Ising model on the triangular lattice, with J₁, J₂, J₃, J₆ and J₇

The infinite triangular lattice consists of the integer points (x, y), with metric R² = x² + xy + y². Each site has a spin σ = ±1, and H = Σ J σᵢσⱼ, counting each pair once, with couplings labelled by symmetry class.

class | R² | example | pairs per site
1 | 1 | (0,0) to (1,0) | 3
2 | 3 | (0,0) to (1,1) | 3
3 | 4 | (0,0) to (2,0) | 3
6 | 12 | (0,0) to (2,2) | 3
7 | 13 | (0,0) to (3,1) | 6

Bound the ground-state energy per site, E₀, for (J₁, J₂, J₃, J₆, J₇) = (3, 1, 1, 1, −3), (3, 1, 1, 1, 1), (12, −8, 7, −4, −13) and (8, 8, −2, −4, −7).

With spatial averages C = ⟨σᵢσⱼ⟩, the energy per site is E = 3J₁C₁ + 3J₂C₂ + 3J₃C₃ + 3J₆C₆ + 6J₇C₇. An inequality that holds in every state of a small cluster can be averaged over all the cluster's symmetry images. That makes it a linear constraint on these moments in any configuration, periodic or not. Below, a, b, c, … are the values on a cluster's sites, in order, and brackets give the classes of their pairs. Each step adds a constraint that the last optimum violates, and minimizes E again. The steps were picked from a wider search, with the final certificate known.

For (3, 1, 1, 1, −3), E = 9C₁ + 3C₂ + 3C₃ + 3C₆ − 18C₇. Term by term, E ≥ −36 at the moments (C₁, C₂, C₃, C₆, C₇) = (−1, −1, −1, −1, 1).
On the triangle a (0,0), b (3,1), c (1,3) [bc in class 3; ab, ac in 7], ⟨(b+c−a)²⟩ = 3 + 2C₃ − 4C₇ ≥ 1, as the sum is odd, so L₁ = 1 + C₃ − 2C₇ ≥ 0. It was −2 at the last optimum; now linear programming gives E ≥ −30 at (−1, −1, 1, −1, 1).
On the triangle a (1,0), b (−3,1), c (0,2) [ac in 2; ab, bc in 7], (a−b+c)² ≥ 1 gives L₂ = 1 + C₂ − 2C₇ ≥ 0. It was −2; now E ≥ −24 at (−1, 1, 1, −1, 1).
On (0,0), (1,0), (0,1) [all pairs in class 1], (a+b+c)² ≥ 1 gives L₃ = 1 + 3C₁ ≥ 0. It was −2; now E ≥ −18 at (−1/3, 1, 1, −1, 1).
On (0,0), (1,1), (2,2) [ab, bc in 2; ac in 6], (a−b+c)² ≥ 1 gives L₄ = 1 − 2C₂ + C₆ ≥ 0. It was −2; now E ≥ −15 at (−1/3, 0, 0, −1, 1/2).
On (2,−2), (−2,0), (0,2) [all pairs in class 6], (a+b+c)² ≥ 1 gives L₅ = 1 + 3C₆ ≥ 0. It was −2; now E ≥ −14 at (−1/3, 1/3, 1/3, −1/3, 2/3).
On a (0,0), b (2,0), c (1,1), d (0,2), e (2,2) [bc, cd in 1; ac, ce in 2; ab, ad, bd, be, de in 3; ae in 6], ⟨(b+c+d−a−e)²⟩ = 5 + 4C₁ − 4C₂ − 6C₃ + 2C₆ ≥ 1, so L₆ = 2 + 2C₁ − 2C₂ − 3C₃ + C₆ ≥ 0. It was −2/3; now E ≥ −68/5 at (−1/3, 1/5, 1/5, −1/3, 3/5).
The certificate is E + 68/5 = (24/5)L₁ + (21/5)L₂ + (13/5)L₃ + (4/5)L₅ + (3/5)L₆, in which no term is negative. From above, a search of periodic cells suggests σ = −1 only where 3x − y ≡ 0, 1, 2, 3, 7, 8, 9, 14, 15, 16 mod 20 (20-site cell). Per cell 40 of 60, 24 of 60, 24 of 60, 40 of 60 and 24 of 120 pairs are antiparallel, which matches the optimum, so E₀ = −68/5.
Relative to the ordering energy (a uniformly random configuration’s energy minus this one’s), 68/5, the gap went 165%, 121%, 76%, 32%, 10%, 2.9%, 0, and dropping one constraint reopens it to 32% (L₁), 62% (L₂), 38% (L₃), 10% (L₅) or 2.9% (L₆). For general couplings the multipliers are (6J₃ − 9J₂ − 9J₇)/5 on L₁, (9J₂ − 6J₃ − 6J₇)/5 on L₂, (5J₁ + 2J₂ + 2J₃ + 2J₇)/5 on L₃, (J₂ + J₃ + 5J₆ + J₇)/5 on L₅ and (−3J₂ − 3J₃ − 3J₇)/5 on L₆. Varying J₂ alone, the proof holds for −4/3 ≤ J₂ ≤ 2. Below −4/3 the structure is beaten by σ = −1 only where x − y ≡ 0, 1, 3, 5, 8, 10 mod 12 (12-site cell), with moments (−1/3, 1/3, 1/9, −1/3, 5/9). Above 2 it is beaten by σ = −1 only where 3x − y ≡ 0, 1, 3, 6, 8, 11 mod 13 (13-site √13×√13 cell), with moments (−1/3, 7/39, 7/39, −1/3, 23/39).

For (3, 1, 1, 1, 1), E = 9C₁ + 3C₂ + 3C₃ + 3C₆ + 6C₇. With L₁ to L₆, E ≥ −16 at (−1/3, −1, −1, −1/3, −1).
On (1,−3), (−3,0), (0,1) [all pairs in class 7], (a+b+c)² ≥ 1 gives L₇ = 1 + 3C₇ ≥ 0. It was −2; now E ≥ −12 at (−1/3, −1, −1, −1/3, −1/3).
On (0,0), (2,0), (0,2) [all pairs in class 3], (a+b+c)² ≥ 1 gives L₈ = 1 + 3C₃ ≥ 0. It was −2; now E ≥ −10 at (−1/3, −1, −1/3, −1/3, −1/3).
On (2,0), (0,1), (1,2) [all pairs in class 2], (a+b+c)² ≥ 1 gives L₉ = 1 + 3C₂ ≥ 0. It was −2; now E ≥ −8 at (−1/3, −1/3, −1/3, −1/3, −1/3).
On a (0,0), b (1,0), c (2,0), d (0,1), e (1,1) [ab, ad, bc, bd, be, ce, de in 1; ae, cd in 2; ac in 3], ⟨(a+b+c+d+e)²⟩ = 5 + 14C₁ + 4C₂ + 2C₃ ≥ 1, so L₁₀ = 2 + 7C₁ + 2C₂ + C₃ ≥ 0. It was −4/3; now E ≥ −44/7 at (−1/7, −1/3, −1/3, −1/3, −1/3).
On a (0,0), b (1,0), c (2,0), d (0,1), e (0,2) [ab, ad, bc, bd, de in 1; be, cd in 2; ac, ae, ce in 3], ⟨(a+b+c+d+e)²⟩ = 5 + 10C₁ + 4C₂ + 6C₃ ≥ 1, so L₁₁ = 2 + 5C₁ + 2C₂ + 3C₃ ≥ 0. It was −8/21; now E ≥ −6 at (−1/3, 1/3, −1/3, −1/3, −1/3).
The certificate is E + 6 = L₅ + 2L₇ + (3/4)L₁₀ + (3/4)L₁₁. Take σ = −1 only where x − y ≡ 0, 1 mod 4 (4-site cell). Per cell 8 of 12, 4 of 12, 8 of 12, 8 of 12 and 16 of 24 pairs are antiparallel, which matches the optimum, so E₀ = −6.
Relative to the ordering energy, 6, the gap went 167%, 100%, 67%, 33%, 4.8%, 0, and dropping one constraint reopens it to 33% (L₅), 67% (L₇), 11% (L₁₀) or 4.8% (L₁₁). The simpler choice of σ = −1 only where x − y ≡ 0 mod 3 (3-site √3×√3 cell) has moments (−1/3, 1, −1/3, 1, −1/3), so the certificate's nonzero terms are L₅ = 4, L₁₀ = 4/3 and L₁₁ = 4/3, and it lies 4 + (3/4)·(4/3) + (3/4)·(4/3) = 6 above the lower bound.

For (12, −8, 7, −4, −13), E = 36C₁ − 24C₂ + 21C₃ − 12C₆ − 78C₇. With L₁ to L₁₁, E ≥ −89 at (−1/3, 1, 1/9, 1, 5/9).
On (−2,0), (0,0), (1,1) [bc in 2; ab in 3; ac in 7], (a+b−c)² ≥ 1 gives L₁₂ = 1 − C₂ + C₃ − C₇ ≥ 0. It was −4/9; now E ≥ −85 at (−1/3, 2/3, 1/3, 1, 2/3).
On (4,0), (0,1), (0,2) [bc in 1; ac in 6; ab in 7], (b+c−a)² ≥ 1 gives L₁₃ = 1 + C₁ − C₆ − C₇ ≥ 0. It was −1; now E ≥ −203/3 at (−1/3, 5/9, 1/9, 1/9, 5/9).
On (0,0), (3,1), (1,2) [bc in 2; ac in a further class 4, with R² = 7; ab in 7], (a−b+c)² ≥ 1 gives 1 − C₂ − C₇ + C₄ ≥ 0. On a (0,−1), b (−1,0), c (0,0), d (2,1), e (1,2) [ab, ac, bc, de in 1; cd, ce in 4; ad, be in 6; ae, bd in 7], ⟨(a+b+c−d−e)²⟩ = 5 + 8C₁ − 4C₆ − 4C₇ − 4C₄ ≥ 1, so 1 + 2C₁ − C₆ − C₇ − C₄ ≥ 0. Adding these two cancels C₄ and leaves L₁₄ = 2 + 2C₁ − C₂ − C₆ − 2C₇ ≥ 0. It was −4/9; now E ≥ −545/9 at (−1/3, 11/27, 1/9, −5/27, 5/9).
On (0,0), (3,1), (1,2) [bc in 2; ac in 4; ab in 7], (a−b+c)² ≥ 1 gives 1 − C₂ − C₇ + C₄ ≥ 0. On a (0,0), b (1,0), c (0,1), d (2,1), e (1,2) [ab, ac, bc, de in 1; bd, ce in 2; be, cd in 3; ad, ae in 4], ⟨(a+b+c−d−e)²⟩ = 5 + 8C₁ − 4C₂ − 4C₃ − 4C₄ ≥ 1, so 1 + 2C₁ − C₂ − C₃ − C₄ ≥ 0. Adding these two cancels C₄ and leaves L₁₅ = 2 + 2C₁ − 2C₂ − C₃ − C₇ ≥ 0. It was −4/27; now E ≥ −301/5 at (−1/3, 7/15, −1/15, −1/15, 7/15).
The certificate is E + 301/5 = (117/5)L₁ + (4/5)L₃ + (12/5)L₄ + (72/5)L₁₄ + (12/5)L₁₅. Take σ = −1 only where x − y ≡ 0, 2 mod 5 (5-site cell). Per cell 10 of 15, 4 of 15, 8 of 15, 8 of 15 and 8 of 30 pairs are antiparallel, which matches the optimum, so E₀ = −301/5.
Relative to the ordering energy, 301/5, the gap went 48%, 41%, 12%, 0.59%, 0, and dropping one constraint reopens it to 13% (L₁), 0.25% (L₃), 5.3% (L₁₄) or 0.59% (L₁₅). Dropping just L₄ costs nothing. As C₆ = −1/15 + (4/5)L₁ + (4/15)L₃ − (1/5)L₄ − (6/5)L₁₄ + (4/5)L₁₅, any configuration within ε of E₀ has −1/15 − (1/12)ε ≤ C₆ ≤ −1/15 + (1/3)ε.

For (8, 8, −2, −4, −7), E = 24C₁ + 24C₂ − 6C₃ − 12C₆ − 42C₇. With L₁ to L₁₅, E ≥ −77/2 at (−11/36, −1/3, 29/36, 13/36, 1/3).
On a (−1,−1), b (4,−1), c (0,0), d (1,0), e (2,0), f (0,1), g (1,1), k (0,2), l (−1,4), add these lines, whose means follow the arrows:
  2(cd + cf + de + eg + fk + gk) + df + dg + fg → 15C₁
  3(ac + be + kl) − (cg + dk + ef) → 6C₂
  −2(ce + ck + ek) → −6C₃
  −3(ag + bf + dl) → −9C₆
  −3(ae + ak + bc + bk + cl + el) → −18C₇
Over 2⁹ states the least sum is −16, so L₁₆ = 16 + 15C₁ + 6C₂ − 6C₃ − 9C₆ − 18C₇ ≥ 0. It was −14/3; now E ≥ −133/4 at (−5/24, −1/3, 1/8, 11/24, 1/3).
On a (2,−2), b (0,−1), c (2,−1), d (3,−1), e (0,0), f (2,0), g (3,0), k (−1,1), l (0,1), m (2,1), o (−1,2), p (0,2), r (2,2), s (0,3), add:
  8(dg + ko) + cd + df + ek + fg + gm + kl + lo + op → 24C₁
  2(ad + bk + gr + os) + cg + dm + eo + kp → 12C₂
  −8(dk + go) → −16C₆
  −2(ao + bg + ds + kr) − 8(do + gk) → −24C₇
  2(ag + bo + dr + ks) − (ck + de + dl + fk + fo + gl + gp + mo) → 0, in class 4
  am + bp + cr + es − (ak + bd + gs + or) → 0, in a further class 5, with R² = 9
Over 2¹⁴ states the least sum is −20, so L₁₇ = 5 + 6C₁ + 3C₂ − 4C₆ − 6C₇ ≥ 0. It was −13/12; now E ≥ −948/29 at (−23/87, −1/3, 15/29, 3/29, 1/3).
On a (2,−1), b (4,−1), c (0,0), d (2,0), e (0,1), f (2,1), g (−2,2), k (0,2), l (1,3), add:
  ad + ce + df + ek → 4C₁
  4(fk + fl + kl) + 3(bd + eg) − 2de → 16C₂
  ab + af + cg + ck − (ae + cd + dk + ef) − 3(bf + gk) → −6C₃
  −3(be + dg) → −6C₆
  −2(ag + bc) − 4(bl + gl) − 6(bk + fg) → −24C₇
Over 2⁹ states the least sum is −16, so L₁₈ = 8 + 2C₁ + 8C₂ − 3C₃ − 3C₆ − 12C₇ ≥ 0. It was −92/87; now E ≥ −3800/121 at (−115/363, −29/363, 137/363, 3/121, 167/363).
On a cluster of 15 sites, optimized weights (not listed), checked on all 2¹⁵ states, give L₁₉ = 116 + 177C₁ + 112C₂ − 14C₃ − 43C₆ − 112C₇ ≥ 0. It was −2504/363; now E ≥ −72672/2345 at (−277/1005, −293/7035, 2593/7035, 29/335, 3371/7035).
The certificate is E + 72672/2345 = (3273/469)L₂ + (255/469)L₁₆ + (1539/2345)L₁₇ + (1482/2345)L₁₈ + (141/2345)L₁₉. Take σ = −1 only where 2x − 7y ≡ 0, 1, 2, 3, 4, 5, 6, 7, 8, 17, 18, 19, 20, 21, 22, 23 mod 32 (32-site cell). Per cell 64 of 96, 44 of 96, 32 of 96, 48 of 96 and 48 of 192 pairs are antiparallel, and the moments are (−1/3, 1/12, 1/3, 0, 1/2), so −72672/2345 ≤ E₀ ≤ −29. The gap, (3273/469)·(1/12) + (255/469)·(1/2) + (1539/2345)·(1/4) + (1482/2345)·1 + (141/2345)·(17/3) = 4667/2345, comes from L₂ = 1/12, L₁₆ = 1/2, L₁₇ = 1/4, L₁₈ = 1 and L₁₉ = 17/3. The search did not close it.
Relative to the ordering energy, 29, the gap went 33%, 15%, 13%, 8.3%, 6.9%, and dropping one constraint widens it to 11% (L₂), 8.3% (L₁₆), 8.2% (L₁₇), 10% (L₁₈) or 8.3% (L₁₉). The simpler choice of σ = −1 only where 3x − y ≡ 0, 1, 2, 6, 7, 8 mod 14 (14-site cell) has moments (−5/21, 1/21, 5/21, 1/21, 11/21), so the certificate's nonzero terms are L₁₆ = 10/7, L₁₇ = 8/21, L₁₈ = 16/21 and L₁₉ = 106/7, and it lies (255/469)·(10/7) + (1539/2345)·(8/21) + (1482/2345)·(16/21) + (141/2345)·(106/7) = 5672/2345 above the lower bound.

The searches whose results were kept took 4 s.